Bosons with density-assisted hopping on the diamond lattice at filling 1

Each site of the infinite diamond lattice holds any number of bosons, n = b†b. A site has 4 neighbours.
H = −Σ_⟨ij⟩ K_ij + Σ u_i, with K_ij = b_i†b_j + b_i†(n_i + n_j)b_j + h.c. and u = 20n(n − 1).
Bound e, the lowest energy per site at mean density ⟨n⟩ = 1.

Bounds and percentage ranges are rounded outwards (lower ends down, upper ends up). Gaps and other percentages come from the printed numbers.

Anderson's bound writes H as a sum of overlapping cluster Hamiltonians h, each at least its lowest level. Single bonds need no chemical potential here. Each h conserves N = Σ n, so small N can be diagonalized (levels at or near the minimum are rounded down, to certified floors). For the tail of large N, h is bounded by a sum of one-site floors, since K_ij ≤ κ_i + κ_j with κ = 2n².
A bond has h = −K₁₂ + ¼(u₁ + u₂). On |1, 1⟩, |2, 0⟩ (symmetrized) it is [0, −4; −4, 10]. For N = 0…2 the lowest levels are 0, −1, −1.4032. For whole n the floor is 3n² − 5n ≥ 3n − 5 on each end, so h ≥ 3N − 10, which is at least −1 from N = 3 on. So e ≥ 2 × (−1.4032) ≥ −2.807.

For the star of bonds around a site, let h be 0.66u − 7.37n at the centre, plus the mean of 0.34u − 0.05n − 2K over its 4 neighbours. For N = 0…8 the lowest levels are 0, −7.503, −8.145, −8.626, −8.912, −8.9161, −7.834, −6.234, −4.175, and none is below −1.643 from there to N = 11. For whole n the floor is 9.2n² − 20.57n ≥ 2n − 13.37 on the centre and 0.7n² − 1.7125n ≥ 2n − 4.8375 on each of 4 tips, so h ≥ 2N − 32.72, which is at least −8.72 from N = 12 on. The stars add up to H with u replaced by u − 7.42n, so e ≥ 7.42 − 8.9161 ≥ −1.497.

Trial states bound e from above. The best Gutzwiller product of one-site states that was found has probabilities P(0), P(1), … ≈ 0.075, 0.851, 0.072, 0.002, <0.001, … with |⟨b⟩| = 0.62. From its unrounded amplitudes, on-site energy 3.089 and hopping −3.493 give e ≤ −0.404. Products of clusters of 2 sites, holding 1/4 of the bonds, give −0.496. Those of 4 sites, holding 3/8 of the bonds, give −0.547. A pair gas starts from n = 1 everywhere, with energy 0. Exciting a bond to (|2, 0⟩ + |0, 2⟩)/√2 costs Δ = 40, with matrix element τ = 4. Let ψ be the square root of a distribution that excites disjoint bonds with weight y² each, y = 0.094. As ψ ≥ 0 and no off-diagonal element of H is positive, other hops can be dropped, and a bond that is excited with probability w adds at most w(Δ − 2τ/y). The monomer–dimer recursion gives w ≥ 0.008326. With 2 bonds per site that adds at most −0.751, so e ≤ −0.751.

In the table, a cluster's bonds first have equal weights within a class, each with its share of its ends. Then each u, n and bond gets its own weight. The chemical potential is optimized for every entry. Sectors up to the listed N are certified one by one, on symmetric states, which hold the lowest level by Perron–Frobenius. A double star is a bond and every bond that touches it. Gaps from the reweighted bounds to −0.751 are relative to T = 1.42, the size of the retained hopping energy in the pair gas.
clusters | sites | N ≤ | states in the largest sector | e ≥ (equal) | e ≥ (reweighted) | gap | seconds
bonds | 2 | 24 | 13 | −2.807 | −2.807 | 145% | 0.07
stars | 5 | 11 | 121 | −1.594 | −1.497 | 53% | 0.2
hexagons | 6 | 11 | 392 | −1.719 | −1.719 | 68% | 0.2
double stars | 8 | 22 | 44658 | −1.454 | −1.296 | 38% | 30

Once averaged over the lattice's symmetries, a state has the same ⟨n⟩, ⟨u⟩ and ⟨K⟩ throughout each class, and reweighting exploits that. The optimum of the equally weighted double stars has these uncertified averages:
part | averages | its best share of the class's u or K
α: 2 sites of degree 4 | ⟨n⟩ = 1.00, ⟨u⟩ = 2.42 | 0.76
β: 6 sites of degree 1 | ⟨n⟩ = 1.00, ⟨u⟩ = 1.47 | 0.24
1 bond α–α | ⟨K⟩ = 1.37 | 0.29
6 bonds α–β | ⟨K⟩ = 1.79 | 0.71
After reweighting, ⟨u⟩ = 2.20 on sites and ⟨K⟩ = 1.75 on bonds. Leaving the weights of n, of u or of the bonds unoptimized gives −1.342, −1.427 or −1.382. With all weights free, also making equivalent sites agree on every P(n) up to n = 4 adds nothing visible. At the reweighted optimum (−1.296) the 8-site cluster has N = 8. Thus −1.296 ≤ e ≤ −0.751, and the Gutzwiller bound is too high by 24% to 63% of T.

With the hopping scaled by s, using reweighted stars:
s | e ≥ | Gutzwiller e ≤ | its largest |⟨b⟩|
1/4 | −0.058 | 0.000 | 0
1/2 | −0.270 | 0.000 | 0
3/4 | −0.717 | 0.000 | 0
5/4 | −2.658 | −1.593 | 0.79
As e is concave in s, the true hopping energy at s = 1 is at least (−2.658 + 0.751)/0.25 = −7.628 and at most (−0.751 + 0.27)/0.5 = −0.962.